A wire network of six cells at flux 1/2 per square

1 · · 2 ·
3 3 4 2 2
3 3 5 6 ·

Equal digits mark the unit squares of one cell, and thin wires follow the cells' outlines. With f = 1/2 flux quanta per square, bound the lowest eigenvalue λ of (−i d/ds − a)², where a is the vector potential along a wire and junctions are Kirchhoff. In a superconductor, λ sets the Little–Parks shift of Tc.

Bounds are rounded outwards (lower ones down, upper ones up). Percentages come from the printed bounds.

From the picture's lower left corner, the junctions are at A(0, 2), B(1, 2), C(2, 2), D(3, 2), E(2, 1), F(3, 1), G(4, 1), H(2, 0), I(3, 0). A ring of length P whose flux is δ from an integer costs at least (2πδ/P)². Share out each wire's kinetic energy among rings:

cells enclosed | wires | P | flux | level | share | share×level ≥
1 | AB AB′ | 4 | 1/2 | π²/16 | 1/6 | 0.1028
2 | DF DG FG | 8 | 3/2 | π²/64 | 2/3 | 0.1028
4 | CD CE DF EF | 4 | 1/2 | π²/16 | 1/6 | 0.1028
5 | EF EH FI HI | 4 | 1/2 | π²/16 | 1/6 | 0.1028
6 | FG FI GI | 4 | 1/2 | π²/16 | 1/6 | 0.1028
1, 3 | AB′ AH BC CE EH | 10 | 5/2 | π²/100 | 1/2 | 0.0493
3, 4 | AB AH BC CD DF EF EH | 10 | 5/2 | π²/100 | 1/6 | 0.0164
3, 5 | AB AH BC CE EF FI HI | 10 | 5/2 | π²/100 | 1/3 | 0.0328

No wire's shares may exceed 1 in all, and each wire collects share×level from every ring through it. The phase θ is for later.

wire | cells beside it | ℓ | θ = 2πf∫x dy | share used | cost per probability
AB | 1, 3 | 1 | 0 | 2/3 | 0.1028 + 0.0164 + 0.0328 = 0.1520
AB′ | 1 | 3 | −π | 2/3 | 0.1028 + 0.0493 = 0.1521
AH | 3 | 4 | 0 | 1 | 0.0493 + 0.0164 + 0.0328 = 0.0985
BC | 3 | 1 | 0 | 1 | 0.0493 + 0.0164 + 0.0328 = 0.0985
CD | 4 | 1 | 0 | 1/3 | 0.1028 + 0.0164 = 0.1192
CE | 3, 4 | 1 | −2π | 1 | 0.1028 + 0.0493 + 0.0328 = 0.1849
DF | 2, 4 | 1 | −3π | 1 | 0.1028 + 0.1028 + 0.0164 = 0.2220
DG | 2 | 6 | −6π | 2/3 | 0.1028
EF | 4, 5 | 1 | 0 | 5/6 | 0.1028 + 0.1028 + 0.0164 + 0.0328 = 0.2548
EH | 3, 5 | 1 | −2π | 5/6 | 0.1028 + 0.0493 + 0.0164 = 0.1685
FG | 2, 6 | 1 | 0 | 5/6 | 0.1028 + 0.1028 = 0.2056
FI | 5, 6 | 1 | −3π | 2/3 | 0.1028 + 0.1028 + 0.0328 = 0.2384
GI | 6 | 2 | −4π | 1/6 | 0.1028
HI | 5 | 1 | 0 | 1/2 | 0.1028 + 0.0328 = 0.1356

The cheapest wire bounds the whole, so λ ≥ 0.0985, set by AH and BC. From above, London's trial state has constant modulus. If its phase winds (0, 1, 2, 1, 0, 1) times around the cells, its loop currents 2πj obey Kirchhoff's equations, with lengths as resistances and winding − flux as the source:

4j₁ − j₃ = −1/2
8j₂ − j₄ − j₆ = 1 − 3/2
−j₁ + 8j₃ − j₄ − j₅ = 2 − 2
−j₂ − j₃ + 4j₄ − j₅ = 1 − 1/2
−j₃ − j₄ + 4j₅ − j₆ = −1/2
−j₂ − j₅ + 4j₆ = 1 − 1/2

Thus j ≈ (−0.12876, −0.03933, −0.01505, 0.09080, −0.08242, 0.09456), and Σj×(right side) ≈ 0.21794. Times 4π², over the total length 25, this gives λ ≤ 0.3442. The windings (0, 2, 2, 0, 1, 0) give the next-lowest value, 0.3464.

Solving on each wire gives an exact count. The levels below k² number Σ⌊kℓ/π⌋ plus the negative pivots of the Hermitian matrix with diagonal Σ cot kℓ and off-diagonals −Σexp(iθ)/sin kℓ.

Here every kℓ is below π, so only the pivots count.

k | pivots, A to I | count
0.4025 | 2.69, 4.26, 5.52, 2.39, 5.28, 6.35, 0.933, 2.32, 0.0052 | 0
0.4026 | 2.69, 4.26, 5.51, 2.39, 5.28, 6.35, 0.929, 2.31, −0.018 | 1

The count gives 0.162006 ≤ λ ≤ 0.162087. The rings reach 61% of that upper bound, and London's exceeds it by 112%.

The three methods at this and other fields:

flux f | rings' bound, best shares | λ | London's bound | windings
1/12 | 0.0455 | 0.0730 to 0.0731 | 0.0787 | (0, 0, 0, 0, 0, 0)
1/6 | 0.0458 | 0.0900 to 0.0901 | 0.0995 | (0, 1, 1, 0, 0, 0)
1/4 | 0.0552 | 0.118 to 0.119 | 0.154 | (0, 1, 1, 0, 0, 0)
1/3 | 0.0438 | 0.131 to 0.132 | 0.271 | (0, 1, 1, 0, 1, 0)
5/12 | 0.0577 | 0.159 to 0.160 | 0.317 | (0, 1, 2, 0, 1, 0)
1/2 | 0.0986 | 0.162006 to 0.162087 | 0.345 | (0, 1, 2, 1, 0, 1)